A moment hierarchy for spins 1/2 on a fullerene cage of 12 pentagons and 10 hexagons

All 40 sites have spin s = 1/2. H = Σ J Sᵢ·Sⱼ over 60 bonds:
J = 1 on the path 1–2–…–40, 1–12, 1–26, 2–6, 3–25, 4–23, 5–20, 7–11, 8–19, 9–16, 10–14, 13–28, 15–30, 17–31, 18–40, 21–39, 22–37, 24–36, 27–35, 29–33, 32–40, 34–38
It has 1.1×10¹² states and 8 site symmetries. Enclose its ground-state energy E₀.

Bounds are rounded outwards (lower ones down, upper ones up). Gaps and percentages come from the printed bounds.

Luttinger–Tisza. As a matrix, J + diag(μ) ⪰ 0 for μ = 2.73 on {1,5,6,7,8,12,13,18,21,26,29,33,34,35,39,40}, 2.25 on {2,11,32,38}, 1.99 on {3,10,31,37}, 2.5 on {4,9,14,17,22,25,30,36}, 2.24 on {15,16,23,24} and 3.01 on {19,20,27,28}. Then H + ½Σ μSᵢ² is a sum of squares, and E₀ ≥ −½Σ μ s(s+1) = −½(16×2.73×0.75 + 4×2.25×0.75 + 4×1.99×0.75 + 8×2.5×0.75 + 4×2.24×0.75 + 4×3.01×0.75) ≥ −38.115. With s² instead, unentangled states have ⟨H⟩ ≥ −12.705.

Or split H into solvable pieces and their symmetry images, and add up the minima. S(A) sums the spins on the sites A:
  0.5 S₁·S(2,12,26) ≥ −0.5×(1/2)×(3/2 + 1) = −0.625 [8 images]
  0.5 S₂·S(1,3,6) ≥ −0.5×(1/2)×(3/2 + 1) = −0.625; likewise S₁₁·S(7,10,12), S₃₂·S(31,33,40) and S₃₈·S(34,37,39)
  0.5 S₃·S(2,4,25) ≥ −0.5×(1/2)×(3/2 + 1) = −0.625; likewise S₁₀·S(9,11,14), S₃₁·S(17,30,32) and S₃₇·S(22,36,38)
  0.5 S₄·S(3,5,23) ≥ −0.5×(1/2)×(3/2 + 1) = −0.625 [8 images]
  0.5 S₅·S(4,6,20) ≥ −0.5×(1/2)×(3/2 + 1) = −0.625 [8 images]
  0.5 S₁₅·S(14,16,30) ≥ −0.5×(1/2)×(3/2 + 1) = −0.625; likewise S₁₆·S(9,15,17), S₂₃·S(4,22,24) and S₂₄·S(23,25,36)
  0.5 S₁₉·S(8,18,20) ≥ −0.5×(1/2)×(3/2 + 1) = −0.625; likewise S₂₀·S(5,19,21), S₂₇·S(26,28,35) and S₂₈·S(13,27,29)
Pairs in several pieces get their full J: 2×0.5 = 1 on 1–2, 1–12, 1–26, 2–3, 3–4, 4–5, 4–23, 5–20, 15–16, 19–20 (and pairs equivalent by symmetry). So E₀ ≥ −8×0.625 − 4×0.625 − 4×0.625 − 8×0.625 − 8×0.625 − 4×0.625 − 4×0.625 = −25. Luttinger–Tisza's optimum would make 0.5 S₁₉·S(8,18,20) ≈ −1.12, below its minimum.

Singlets on 1–26, 2–6, 3–25, 4–5, 7–8, 9–10, 11–12, 13–28, 14–15, 16–17, 18–19, 20–21, 22–23, 24–36, 27–35, 29–30, 31–32, 33–34, 37–38, 39–40 give E₀ ≤ −20×0.75 = −15.

Matrix-product states of spin 0 keeping 10, 30, 100 and 300 multiplets (91 s) certify E₀ ≤ −19.143, −19.705, −19.985 and −20.084. From below, minimize ⟨H⟩ over moments that obey ⟨O†O⟩ ≥ 0 for O in a growing span of operators, and two commutator conditions that any ground state meets. Quadratics are Sᵢ·Sⱼ, Sᵢ×Sⱼ and the symmetric traceless tensors SᵢᵃSⱼᵇ. Gaps are relative to the best trial energy, −20.084:
  the identity and the 40 spins, which is Luttinger–Tisza with the best μ (121 moments, <0.1 s): E₀ ≥ −38.047, gap 89%
  + quadratics on the 60 bonds (821 moments, 1 s): E₀ ≥ −22.708, gap 13%
  + ⟨[H, Sᵢ·Sⱼ×Sₖ]⟩ = 0 on connected sites, where it needs no new moments (821 moments, 0.8 s): no equation qualifies yet, so no gain
  + ⟨[O†, [H, O]]⟩ ≥ 0 on bonds (838 moments, 1 s): E₀ ≥ −22.047, gap 9.8%
So −0.5512 ≤ E₀/40 ≤ −0.5021. Entanglement gains at least −12.705 + 20.084 = 7.379, and the enclosure's width, 1.963, is 27% of that.

The quadratics gain 15.339 in reaching −22.708. That bound barely changes without Sᵢ·Sⱼ, falls to −25.861 (21% of the gain lost) without Sᵢ×Sⱼ and barely changes without the tensors.

Uncertified mean ⟨Sᵢ·Sⱼ⟩ in the last relaxation (trial state in brackets), for 72 of the 780 pairs:
  distance 1: −0.369 (−0.306) on 8 pairs like 1–2, −0.387 (−0.446) on 4 pairs like 1–12, −0.369 (−0.276) on 8 pairs like 1–26, −0.335 (−0.373) on 4 pairs like 2–3, −0.357 (−0.245) on 8 pairs like 3–4, −0.362 (−0.350) on 8 pairs like 4–5, −0.369 (−0.423) on 8 pairs like 4–23
  distance 2: 0.057 (0.080) on 8 pairs like 1–3
  distance 3: 0.015 (−0.021) on 8 pairs like 1–4
  distance 4: 0.125 (0.034) on 8 pairs like 1–8
The pieces' gap of 24% arises as the trial state's unrounded correlations give 0.5 S₁·S(2,12,26) ≈ −0.51 against −0.625, 0.5 S₂·S(1,3,6) ≈ −0.49 against −0.625, 0.5 S₃·S(2,4,25) ≈ −0.43 against −0.625, 0.5 S₄·S(3,5,23) ≈ −0.51 against −0.625, 0.5 S₅·S(4,6,20) ≈ −0.51 against −0.625, 0.5 S₁₅·S(14,16,30) ≈ −0.49 against −0.625 and 0.5 S₁₉·S(8,18,20) ≈ −0.55 against −0.625.

With ⟨H⟩ at most the trial energy, quadratics and commutators certify that in any ground state ⟨Sᵢ·Sⱼ⟩, averaged over the 8 pairs like 3–4, is in [−0.501, 0.077], which leaves its sign open. Likewise S(S+1) ≤ 68.2, so the total spin is at most 7.